Charge transfer with five strictly correlated electrons on 10 sites of a square lattice

A finite lattice model has five electrons, at most two per site. The sites are A (0,0), B (1,0), C (2,0), D (0,1), E (1,1), F (2,1), G (3,1), H (0,2), J (1,2), K (2,2):

  A B C
  D E F G
  H J K

The Coulomb pair energy 36/r is rounded to w = 36, 25, 18, 16, 13, 12, 11 at squared distances r² = 1, 2, 4, 5, 8, 9, 10. A pair on one site has w = 110. For 0 ≤ x ≤ 1 the mean occupations are ρ = A 0.8, B 0.3, C 0.4, D 0.4, E 0.3, F 1 − x, G 0.5, H x, J 0.6, K 0.7. A plan is a mixture of configurations (lists of occupied sites) with these means, and V(x) is the least mean repulsion of any plan.

The pair energies are
    A   B   C   D   E   F   G   H   J   K
A 110  36  18  36  25  16  11  18  16  13
B     110  36  25  36  25  16  16  18  16
C         110  16  25  36  25  13  16  18
D             110  36  18  12  36  25  16
E                 110  36  18  25  36  25
F                     110  36  16  25  36
G                         110  11  16  25
H                             110  36  18
J                                 110  36
K                                     110

Lower bounds. For a potential u on the sites, let c be the least of repulsion minus summed u over the 1452 configurations. Averaging over a plan gives V(x) ≥ c + Σ u_i ρ_i(x), a line of slope u_H − u_F. Each u below is optimal at the stated x, and a configuration that attains c is in brackets.
1. At x = 0, u = (21, 26, 19, 22, 46, 57, 13, 0, 29, 35) has c = 215 − 146 = 69 (ABFGJ) and Σuρ = 160.2 − 57x, so V ≥ 229.2 − 57x.
2. At x = 1, u = (35, 30, 9, 52, 48, 26, 0, 44, 52, 29) has c = 194 − 161 = 33 (ABGHJ) and Σuρ = 153.3 + 18x, so V ≥ 186.3 + 18x.
3. Lines 1 and 2 cross at x ≈ 0.57, where u = (13, 17, 9, 16, 31, 35, 0, 6, 33, 25) has c = 210 − 96 = 114 (ABFHK) and Σuρ = 107.1 − 29x, so V ≥ 221.1 − 29x.
4. Lines 1 and 3 cross at x ≈ 0.29, where u = (16, 21, 14, 19, 40, 44, 5, 0, 28, 29) has c = 237 − 138 = 99 (ABFJK) and Σuρ = 127.9 − 44x, so V ≥ 226.9 − 44x.
5. Lines 2 and 3 cross at x ≈ 0.74, where u = (17, 21, 9, 35, 37, 30, 0, 27, 41, 22) has c = 222 − 136 = 86 (ABFHJ) and Σuρ = 118.6 − 3x, so V ≥ 204.6 − 3x.
6. Lines 1 and 4 cross at x ≈ 0.18, where u = (18, 23, 16, 21, 42, 53, 12, 0, 28, 36) has c = 237 − 158 = 79 (ABFJK) and Σuρ = 149.7 − 53x, so V ≥ 228.7 − 53x.
7. Lines 3 and 4 cross at x ≈ 0.39, where u = (16, 21, 14, 19, 37, 41, 5, 0, 28, 29) has c = 237 − 135 = 102 (ABFJK) and Σuρ = 124 − 41x, so V ≥ 226 − 41x.
8. Lines 3 and 5 cross at x ≈ 0.63, where u = (17, 21, 9, 28, 30, 30, 0, 18, 32, 20) has c = 222 − 118 = 104 (ABFHJ) and Σuρ = 106.9 − 12x, so V ≥ 210.9 − 12x.
9. Lines 2 and 5 cross at x ≈ 0.87, where u = (24, 22, 9, 42, 38, 29, 0, 34, 42, 22) has c = 222 − 151 = 71 (ABFHJ) and Σuρ = 127.2 + 5x, so V ≥ 198.2 + 5x.
10. Lines 1 and 6 cross at x ≈ 0.13, where u = (19, 24, 17, 21, 43, 55, 13, 0, 28, 36) has c = 237 − 162 = 75 (ABFJK) and Σuρ = 154 − 55x, so V ≥ 229 − 55x.
11. Lines 3 and 7 cross at x ≈ 0.41, where u = (12, 17, 9, 15, 31, 35, 0, 5, 32, 24) has c = 210 − 93 = 117 (ABFHK) and Σuρ = 104.6 − 30x, so V ≥ 221.6 − 30x.
12. Lines 2 and 9 cross at x ≈ 0.92, where u = (33, 30, 9, 50, 46, 28, 0, 42, 50, 29) has c = 222 − 183 = 39 (ABFHJ) and Σuρ = 151.1 + 14x, so V ≥ 190.1 + 14x.

Upper bounds. At both ends, and wherever the highest line changes, a plan attains it:
x = 0: 0.2 ACDFK + 0.2 ACFJK + 0.2 AEFGK + 0.2 BDFGJ + 0.1 ABFJK + 0.1 AEFGJ costs 0.2·223 + 0.2·230 + 0.2·241 + 0.2·216 + 0.1·237 + 0.1·235 = 229.2.
Lines 1 and 10, x = 0.2/2 = 0.1: 0.2 ACFJK + 0.2 BDFGJ + 0.1 ABFJK + 0.1 ACDFK + 0.1 ACEGK + 0.1 ADFGJ + 0.1 AEFGK + 0.1 AEFHK costs 0.2·230 + 0.2·216 + 0.1·237 + 0.1·223 + 0.1·203 + 0.1·211 + 0.1·241 + 0.1·228 = 223.5.
Lines 10 and 6, x = 0.3/2 = 0.15: 0.2 ACFJK + 0.2 BDFGJ + 0.15 ACEGK + 0.15 AEFHK + 0.1 ABFJK + 0.1 ADFGJ + 0.05 ACDFK + 0.05 ADFGK costs 0.2·230 + 0.2·216 + 0.15·203 + 0.15·228 + 0.1·237 + 0.1·211 + 0.05·223 + 0.05·219 = 220.75.
Lines 6 and 4, x = 1.8/9 = 0.2: 0.2 ACEGK + 0.2 ADFGJ + 0.1 ABFJK + 0.1 ACFHK + 0.1 ACFJK + 0.1 AEFHK + 0.1 BDFGJ + 0.1 BDFJK costs 0.2·203 + 0.2·211 + 0.1·237 + 0.1·202 + 0.1·230 + 0.1·228 + 0.1·216 + 0.1·240 = 218.1.
Lines 4 and 7, x = 0.9/3 = 0.3: 0.2 ADFGJ + 0.1 ABFJK + 0.1 ACEGK + 0.1 ACEHK + 0.1 ACFHK + 0.1 ACFJK + 0.1 AEGHK + 0.1 BDFGJ + 0.1 BDFJK costs 0.2·211 + 0.1·237 + 0.1·203 + 0.1·198 + 0.1·202 + 0.1·230 + 0.1·189 + 0.1·216 + 0.1·240 = 213.7.
Lines 7 and 11, x = 4.4/11 = 0.4: 0.2 ACEHK + 0.2 ADFGJ + 0.1 ABFJK + 0.1 ACFHK + 0.1 ACGJK + 0.1 AEGHK + 0.1 BDFGJ + 0.1 BDFJK costs 0.2·198 + 0.2·211 + 0.1·237 + 0.1·202 + 0.1·194 + 0.1·189 + 0.1·216 + 0.1·240 = 209.6.
Lines 11 and 3, x = 0.5: 0.2 ACEHK + 0.2 ADFGJ + 0.1 ABFHK + 0.1 ACFHJ + 0.1 ACGJK + 0.1 AEGHK + 0.1 BDFJK + 0.1 BDGJK costs 0.2·198 + 0.2·211 + 0.1·210 + 0.1·210 + 0.1·194 + 0.1·189 + 0.1·240 + 0.1·205 = 206.6.
Lines 3 and 8, x = 10.2/17 = 0.6: 0.2 ACFHJ + 0.2 AEGHK + 0.2 BDGJK + 0.1 ABFHK + 0.1 ACDJK + 0.1 ACEHK + 0.1 ADFGJ costs 0.2·210 + 0.2·189 + 0.2·205 + 0.1·210 + 0.1·210 + 0.1·198 + 0.1·211 = 203.7.
Lines 8 and 5, x = 6.3/9 = 0.7: 0.3 AEGHK + 0.2 ACDJK + 0.2 ACFHJ + 0.1 ABFHJ + 0.1 BDGHK + 0.1 BDGJK costs 0.3·189 + 0.2·210 + 0.2·210 + 0.1·222 + 0.1·191 + 0.1·205 = 202.5.
Lines 5 and 9, x = 6.4/8 = 0.8: 0.3 AEGHK + 0.2 ACDJK + 0.1 ABFHJ + 0.1 ACGHJ + 0.1 ACHJK + 0.1 BDFHJ + 0.1 BDGHK costs 0.3·189 + 0.2·210 + 0.1·222 + 0.1·180 + 0.1·202 + 0.1·240 + 0.1·191 = 202.2.
Lines 9 and 12, x = 8.1/9 = 0.9: 0.3 AEGHK + 0.2 ACHJK + 0.2 BDGHJ + 0.1 ABFHJ + 0.1 ACDHK + 0.1 ACDJK costs 0.3·189 + 0.2·202 + 0.2·211 + 0.1·222 + 0.1·202 + 0.1·210 = 202.7.
Lines 12 and 2, x = 3.8/4 = 0.95: 0.25 AEGHK + 0.2 ACHJK + 0.2 BDGHJ + 0.1 ACDHK + 0.05 ABGHJ + 0.05 ABHJK + 0.05 ACDJK + 0.05 ACEHK + 0.05 ADFHJ costs 0.25·189 + 0.2·202 + 0.2·211 + 0.1·202 + 0.05·194 + 0.05·223 + 0.05·210 + 0.05·198 + 0.05·242 = 203.4.
x = 1: 0.2 ACDHK + 0.2 ACHJK + 0.2 AEGHK + 0.2 BDGHJ + 0.1 ABHJK + 0.1 AEGHJ costs 0.2·202 + 0.2·202 + 0.2·189 + 0.2·211 + 0.1·223 + 0.1·212 = 204.3.
Mixing neighbouring plans attains it in between, so V is exact throughout. Its greatest sag below its end-to-end chord is 10.56, and relative to that the largest gap was 75% with 2 lines, 26% with 3 or 4, 5.6% with 5 to 7, 5.4% with 8 and 1.3% with 9 to 11.

At a kink two potentials are optimal, so their difference stops a combination of counts n from fluctuating:
x | slope | in every optimal plan
0.1 | −57 → −55 | 3n(K) + 2n(GH) + n(DJ) − n(E) = 4
0.15 | −55 → −53 | n(DHJK) − n(F) = 1
0.2 | −53 → −44 | 2n(HJ) − 5n(GK) − 7n(F) = −10, and also n(FGK) = 2
0.3 | −44 → −41 | n(EF) = 1
0.4 | −41 → −30 | 10n(H) + 9n(J) + n(ABD) − n(EF) = 10, and also n(HJ) = 1
0.5 | −30 → −29 | n(ADHJK) = 3
0.6 | −29 → −12 | 17n(DH) + 9n(AB) + 5n(CG) + 4n(EJ) = 35, and also n(DH) = 1
0.7 | −12 → −3 | 9n(HJ) + 7n(DE) + 2n(K) = 18, and also n(HJK) = 2
0.8 | −3 → 5 | 7n(ADH) + n(BEJ) − n(F) = 15, and also n(ADH) = 2
0.9 | 5 → 14 | n(A) − n(K) − 8n(CG) − 9n(F) = −8, and also n(CFG) = 1
0.95 | 14 → 18 | 2n(F) + n(BCGK) = 2
For any bias b between −29 and −12, V(x) − bx is least at x = 0.6.